Heat-bath dynamics of a binary source with two bits of memory

A doubly infinite stationary sequence of bits continues with a 1 after 00, 01, 10 and 11 with probabilities 1/2, 3/4, 1/4 and 3/4. At rate 1 each site is redrawn given all the others. Bound the generator's gap Δ in equilibrium.

All bounds are rounded outwards (lower ones down, upper ones up). The percentage width comes from the printed bounds.

Minus the generator is H = Σhᵢ, with projectors hᵢ = 1 − (conditional average over site i). In each context, with a dot for that site, the odds of 0:1 are
4:3 in 00·00
4:1 in 00·01 10·00
2:3 in 00·10 00·11 01·00 11·00
2:1 in 01·01 10·10 10·11 11·01
1:9 in 01·10 01·11 11·10 11·11
12:1 in 10·01

Path coupling gives Δ ≥ κ if a one-site difference between two copies always heals faster, by κ, than it spreads. It spreads to a neighbour at the difference of that neighbour's two flip rates. The worst contexts, one for each net rate:
context | healing rate | spreading rates at offsets −2,−1,1,2 | net
0011·0101 | 1 | 0, 3/10, 17/30, 8/65 | 2/195
0001·0110 | 1 | 0, 6/35, 17/30, 4/15 | −1/210
0010·0100 | 1 | 8/35, 3/10, 3/10, 8/35 | −2/35
0010·0110 | 1 | 8/35, 3/10, 3/10, 4/15 | −2/21
0011·0110 | 1 | 0, 3/10, 17/30, 4/15 | −2/15
So it fails.

On 2 free sites (in parentheses) between fixed ones, the slowest blocks of H are
00(00,01,10,11)00: [[30,−15,−15,0], [−20,41,0,−21], [−20,0,41,−21], [0,−14,−14,28]]/35, eigenvalues 0, 29/35, 41/35, 2
00(00,01,10,11)10 (and 3 more with this spectrum): [[8,−6,−2,0], [−4,10,0,−6], [−8,0,17,−9], [0,−4,−1,5]]/10, characteristic polynomial x(x − 2)(25x² − 50x + 22), eigenvalues 0, (5 − √3)/5, (5 + √3)/5, 2
01(00,01,10,11)01 (and 3 more with this spectrum): [[264,−30,−234,0], [−360,711,0,−351], [−156,0,286,−130], [0,−39,−260,299]]/390, characteristic polynomial x(x − 2)(13x² − 26x + 12), eigenvalues 0, (13 − √13)/13, (13 + √13)/13, 2
01(00,01,10,11)10 (and 3 more with this spectrum): [[20,−10,−10,0], [−20,47,0,−27], [−20,0,47,−27], [0,−3,−3,6]]/30, eigenvalues 0, 13/30, 47/30, 2

On 3 free sites, the slowest blocks of H are
00(000,001,010,011,100,101,110,111)10 (and 3 more with this spectrum): [[258,−126,−42,0,−90,0,0,0], [−84,252,0,−126,0,−42,0,0], [−168,0,483,−189,0,0,−126,0], [0,−84,−21,231,0,0,0,−126], [−120,0,0,0,260,−70,−70,0], [0,−168,0,0,−140,497,0,−189], [0,0,−84,0,−140,0,413,−189], [0,0,0,−84,0,−21,−21,126]]/210, eigenvalues 0, 0.496, 0.871, 1.52, 1.59, …
01(000,001,010,011,100,101,110,111)10 (and 3 more with this spectrum): [[498,−234,−30,0,−234,0,0,0], [−156,416,0,−130,0,−130,0,0], [−360,0,1062,−351,0,0,−351,0], [0,−260,−39,650,0,0,0,−351], [−156,0,0,0,416,−130,−130,0], [0,−260,0,0,−260,871,0,−351], [0,0,−39,0,−260,0,650,−351], [0,0,0,−39,0,−39,−39,117]]/390, eigenvalues 0, 0.371, (41 − √281)/30, 1.56, 1.72, …

A short certificate, checked exactly, is M = 0.5{h₁,h₂} + 0.5{h₂,h₃} + {h₁,h₃} + ΣᵢΣ_P aᵢ(P) Pᵢ ≥ 0, where h = ΣP, with one projector P for each context:
context | a₁, a₂, a₃ | 1 − Σa
00·00 | 0.35, 0, 0.3 | 0.35
00·01 | 0.35, −0.2, 0.5 | 0.35
00·10 | −0.05, 0.3, 0.4 | 0.35
00·11 | 0, 0.32, 0.33 | 0.35
01·00 | 0.4, 0.3, −0.05 | 0.35
01·01 | 0, 0.75, −0.1 | 0.35
01·10 | 0, 0.6, 0.05 | 0.35
01·11 | 0.15, 0.5, 0 | 0.35
10·00 | 0.49, −0.2, 0.36 | 0.35
10·01 | 0.6, −0.5, 0.55 | 0.35
10·10 | −0.1, 0.77, −0.02 | 0.35
10·11 | −0.03, 0.61, 0.07 | 0.35
11·00 | 0.34, 0.32, −0.01 | 0.35
11·01 | 0.07, 0.61, −0.03 | 0.35
11·10 | 0, 0.5, 0.15 | 0.35
11·11 | 0.13, 0.38, 0.14 | 0.35
The anticommutators have total weight 1 at each distance up to 2, as in H², and farther terms commute and have products ≥ 0. So the translates of M add up to at most H² − 0.35H, and Δ ≥ 0.35.

The transfer matrix on 00, 01, 10, 11 is [[2,2,0,0], [0,0,1,3], [3,1,0,0], [0,0,1,3]]/4. From x(x − 1)(16x² − 4x + 1) = 0 its top eigenvalue is 1, with left vector (3, 2, 2, 6) and right (1, 1, 1, 1). So P(000) = 3/26, P(001) = 3/26, P(010) = 1/26, P(011) = 3/26, P(100) = 3/26, P(101) = 1/26, P(110) = 3/26, P(111) = 9/26.

Upper bounds. A test function Σₓe^(ikx)uₓ gives Δ ≤ f/S, its Dirichlet form over its variance, per site. Below, [w] is 1 where the string w occurs and 0 elsewhere. For u = [11] at k = 0, f sums probability × rate × |change|² over one direction of each move that contributes: 00(1→0)1 9/104 × 2/5 × 1; 10(1→0)1 3/104 × 2/3 × 1; 1(1→0)00 9/104 × 2/5 × 1; 1(1→0)01 3/104 × 2/3 × 1; 1(1→0)1 9/26 × 1/10 × 4. S is the Fourier sum of the covariances at all distances, and both come from unrounded values. The best few distinct bounds from each length of string, with k the best multiple of π/2 or π/3 for each u:
u | mean | covariance at distance 0, 1, … | k | S | f | Δ ≤
[0] | 5/13 | 40/169, 14/169, 1/169 | 0 | 888/2197 | 797/4732 | 0.417
[00] | 3/13 | 30/169, 21/338, 3/676 | 0 | 666/2197 | 251/1183 | 0.700
[11] | 6/13 | 42/169, 45/338, 63/1352 | 0 | 1338/2197 | 16/65 | 0.405
[011] | 3/26 | 69/676, −9/676, −9/676 | π/3 | 87/728 | 451/4160 | 0.908
[111] | 9/26 | 153/676, 189/1352, 405/5408 | 0 | 1557/2197 | 129/416 | 0.438
[1111] | 27/104 | 0.192, 0.127, 0.0786, 0.0421 | 0 | 0.7182 | 0.3486 | 0.486
Optimizing u on 3, 4, 5, 7, 9 sites (4, 8, 16, 64, 256 parameters, 0.6 s) gives Δ ≤ 0.3760, 0.37374, 0.37334, 0.37327, 0.37327 at k = 0.

Lower bounds. Let εₘ be the least nonzero level of m consecutive terms with the worst fixed boundary. Terms more than 2 apart commute, so their products are ≥ 0, and ‖h‖ ≤ 1. Squaring the block and adding its translates, as Knabe did, then gives Δ ≥ (mεₘ − 2²)/(m − 2), which no length below makes positive. More flexibly, a semidefinite program makes Σᵢⱼhᵢhⱼ/(m − |i − j|) − γΣhᵢ/m + Y⊗1 − 1⊗Y ≥ 0 on the block, where Y acts on the excited states of m − 1 terms, within each class of strings that they connect. Over all translates Y cancels and only distant products are missing, so H² ≥ γH and Δ ≥ γ.
m | largest matrix | εₘ ≥ | that boundary | unknowns in Y | γ | seconds
3 | 8 | 0.3708 | 01…10 | 96 | 0.358 | 0.08
4 | 16 | 0.3615 | 01…10 | 448 | 0.3715 | 0.2
5 | 32 | 0.3629 | 01…10 | 1920 | 0.37307 | 2
6 | 64 | 0.3654 | 01…10 | – | not run | 0.02
7 | 128 | 0.3670 | 01…10 | – | not run | 0.09
8 | 256 | 0.3680 | 01…10 | – | not run | 0.4

What mattered at m = 5. Each version of that inequality is limited by a worst block state (uncertified), whose products at distance 0, 1, … add up to about the best γ, in units of its energy. With Y = 0 it has 7.6, 25.9, 33.0, 25.9, 7.6% of its energy on successive terms (averaged over degenerate states), whereas Y forces equal shares.
version | % of its energy in the leading contexts | products by distance | γ
Y = 0 | 11·11: 38, 10·11: 15, 11·01: 15, 00·11: 7, the rest: 25 | 1.000, −0.921, 0.169, 0.002, 0.0002 | 0.249
no products beyond distance 2 | 11·11: 41, 10·11: 15, 11·01: 15, 00·11: 7, the rest: 22 | 1.000, −0.819, 0.179 | 0.360
full | 11·11: 33, 10·11: 12, 11·01: 12, 00·11: 10, the rest: 33 | 1.000, −0.790, 0.159, 0.004, 0.001 | 0.37307

So 0.37307 ≤ Δ ≤ 0.37327, a width of 0.054% of the upper bound.